A moment bootstrap for the t–J model on a branched chain with five sites per cell at n = 2/5

Spin-½ electrons move on an infinite one-dimensional lattice with sites A, B, C, D and E in each cell, and the operators c are projected so that no site is doubly occupied. Each cell's bonds, with the far end's cell offset in brackets, are of three types:
  α: A–D, B–E
  β: B–C, C–D(1)
  γ: B–D
Coordination numbers are 1 for A and E, 3 for B and D, and 2 for C.

  H = Σ_bonds [−t T_ij + J(S_i·S_j − (1/4) n_i n_j)],

with T_ij = Σ_σ (c†_iσ c_jσ + h.c.), n_i = n_i↑ + n_i↓ and S_i the spin at i. Here t = 1 and J = 2. There are n = 2/5 electrons per site, or 2 per cell, and e is the ground-state energy per site. Which families of operators raise the lower bound on e most?

Bounds on e are rounded outwards (lower ones down, upper ones up). Gaps and percentages come from the rounded bounds.

For any operators O_a, the matrix ⟨O_a† O_b⟩ is positive semidefinite. The expectation values (moments) of a ground state averaged over the symmetries of H obey this. So the least energy of all symmetric moments that do, and that have the given density, is a lower bound, which a sum of squares certifies. Sites are named by position, so B1 is site B of cell 1. The equations of motion
  [c↑(A0), H] = −c↑(D0) − 0.5 n(D0) c↑(A0) + (S(D0)·σ c(A0))↑ + 0.5 n(A0) c↑(D0) − (S(A0)·σ c(D0))↑,
  [c↑(B0), H] = −[c↑(C0) + c↑(D0) + c↑(E0)] − 0.5 [n(C0) + n(D0) + n(E0)] c↑(B0) + ([S(C0) + S(D0) + S(E0)]·σ c(B0))↑ + 0.5 n(B0) [c↑(C0) + c↑(D0) + c↑(E0)] − (S(B0)·σ [c(C0) + c(D0) + c(E0)])↑,
  [c↑(C0), H] = −[c↑(B0) + c↑(D1)] − 0.5 [n(B0) + n(D1)] c↑(C0) + ([S(B0) + S(D1)]·σ c(C0))↑ + 0.5 n(C0) [c↑(B0) + c↑(D1)] − (S(C0)·σ [c(B0) + c(D1)])↑
suggest which O to try, with σ the Pauli matrices.

Positive density matrices on single bonds, kept throughout, give e ≥ −0.9201. At that optimum the amplitudes g = ⟨c†_i↑ c_j↑⟩ around site B have Σg² = 0.215² + 0.050² + 0.138² ≈ 0.068, within Pauli's limit ⟨n↑⟩(1 − ⟨n↑⟩) = 0.3145 × 0.6855 ≈ 0.216. Operators are taken from windows: those of radius 0 to 3, counted in bonds, around the site B0 hold 1, 4, 7 and 10 sites. Taking as O every c_i and c†_i in the largest window gains nothing at this precision. That optimum has Σg² = 0.215² + 0.044² + 0.138² ≈ 0.067. The site is empty, spin up or spin down with probabilities 0.371, 0.3145 and 0.3145, and Cauchy–Schwarz limits Σg² to 0.371 × 0.3145 ≈ 0.117.

Upper bounds come from trial states. Uncorrelated sites, filled at random, have energy −0.08. A Fermi sea with one fixed spin direction on each site (hardly any net spin) gives e ≤ −0.6084. Matrix-product states of bond dimension 16 and 40 give e ≤ −0.8002 and −0.8007. A gap is the distance from a lower bound to −0.8007, relative to the energy −0.08 + 0.8007 = 0.7207 gained over the uncorrelated sites.

Each round now tries every remaining family and keeps the best. One-site operators fill the window of radius 3, and the others that of radius 2, which has 6 bonds. Here a pair i, j is a bond; a triple i, j, k is any three connected sites; l is two bonds from i; ñ_i = n_i − 2/3. Adjoints and all spin components are included. The 4-site ρ is the density matrix of the sites B0 C0 D0 E0. A ground state also has ⟨[H, O]⟩ = 0, which is tried for number-conserving O of low degree whose equation needs no new moments. Trials above a size limit were skipped. Each entry is the rise of the rounded lower bound, in percent of the distance 0.1194 from −0.9201 to the upper bound, and 0 stands for anything under 0.05.
family | new moments at first | round 1 | round 2 | round 3 | round 4 | round 5 | round 6
{n_i, S_i, c†_i c_j} | 134 | 8.9 | 5.1 | 0.9 | 0 | 0 | 0
c_i c_j | 22 | 0.3 | 0 | 0 | 0 | 0 | 0
ñ_i c_j | 87 | 0.5 | 10.6 | 7.7 | kept | kept | kept
S_i c_j | 117 | 53.9 | kept | kept | kept | kept | kept
S_i S_j | 29 | 0 | 0 | 0 | 0 | 0 | 0
c†_i c_j c_k | 444 | 1.1 | 18.7 | kept | kept | kept | kept
ñ_i ñ_j c_k | 246 | 0.6 | 0.8 | 5.8 | 0.8 | kept | kept
ñ_i c_l | 111 | 0 | 1.0 | 2.6 | 0.7 | not tried | not tried
4-site ρ | 92 | 19.0 | 16.8 | 5.0 | 0.4 | 0.3 | 0.3
⟨[H, O]⟩ = 0 | 0 | no equations | no equations | 0.3 | 0.3 | 0.3 | kept
Once S_i c_j is in, the gain from c†_i c_j c_k grows from 1.1% to 18.7%. Once S_i c_j is in, the gain from ñ_i c_j grows from 0.5% to 10.6%. Most of what 4-site ρ offered in round 2 is also supplied by c†_i c_j c_k. Most of what ñ_i ñ_j c_k offered in round 3 is also supplied by ñ_i c_j.

In the ladder each row adds to those above it. The last columns are some uncertified means at one optimum. Sums and limits use their unrounded values.
added | moments | largest matrix | seconds for this solve alone | lower bound | gap | T_ij on β | S_i·S_j on β | n_i n_j on β | T_ij on γ | S_i·S_j on γ | Σg² | its Cauchy–Schwarz limit
bonds only | 12 | 2 | <0.1 | −0.9201 | 17% | 0.862 | −0.096 | 0.129 | 0.198 | −0.397 | 0.068 | 0.117
c_i | 33 | 10 | <0.1 | −0.9201 | 17% | 0.862 | −0.096 | 0.129 | 0.175 | −0.406 | 0.067 | 0.117
S_i c_j | 150 | 22 | <0.1 | −0.8557 | 7.6% | 0.559 | −0.159 | 0.269 | 0.496 | −0.222 | 0.052 | 0.120
c†_i c_j c_k | 729 | 64 | 0.7 | −0.8334 | 4.5% | 0.545 | −0.145 | 0.263 | 0.507 | −0.203 | 0.051 | 0.120
ñ_i c_j | 944 | 76 | 1 | −0.8242 | 3.3% | 0.553 | −0.134 | 0.245 | 0.502 | −0.202 | 0.051 | 0.120
ñ_i ñ_j c_k | 1298 | 97 | 2 | −0.8233 | 3.1% | 0.552 | −0.133 | 0.244 | 0.501 | −0.202 | 0.051 | 0.120
⟨[H, O]⟩ = 0 | 1298 | 97 | 2 | −0.8229 | 3.1% | 0.553 | −0.134 | 0.248 | 0.500 | −0.205 | 0.051 | 0.119
4-site ρ | 1313 | 97 | 2 | −0.8226 | 3.0% | 0.552 | −0.135 | 0.249 | 0.500 | −0.205 | 0.051 | 0.119
all the others at once | 1601 | 111 | 4 | −0.8222 | 3.0% | 0.552 | −0.135 | 0.249 | 0.500 | −0.204 | 0.051 | 0.119

From the bound −0.8226 after round 6, leaving out S_i c_j costs 0.0237; c_i costs 0.0138; c†_i c_j c_k costs 0.0068; ñ_i c_j costs 0.0024; ñ_i ñ_j c_k costs 0.0006; ⟨[H, O]⟩ = 0 costs 0.0004; 4-site ρ costs 0.0003.

The gap 0.0215 of the best bound splits among the terms of H by the difference of their uncertified means:
term | coefficient per site | mean in the bound | in the best trial state | part of the gap
T_ij on α bonds | −0.4 | 0.5056 | 0.5380 | −0.0130
S_i·S_j on α bonds | 0.8 | −0.0245 | −0.0303 | −0.0046
n_i n_j on α bonds | −0.2 | 0.0328 | 0.0422 | −0.0019
T_ij on β bonds | −0.4 | 0.5519 | 0.5250 | 0.0108
S_i·S_j on β bonds | 0.8 | −0.1346 | −0.0936 | 0.0328
n_i n_j on β bonds | −0.2 | 0.2486 | 0.2123 | 0.0073
T_ij on γ bonds | −0.2 | 0.5002 | 0.4901 | 0.0020
S_i·S_j on γ bonds | 0.4 | −0.2044 | −0.2302 | −0.0103
n_i n_j on γ bonds | −0.1 | 0.3372 | 0.3543 | −0.0017
These approximate parts add up to 0.0214.

Result: −0.8222 ≤ e ≤ −0.8007, a gap of 3.0%. The best mean-field energy found, −0.6084, is too high by 0.1923 to 0.2138.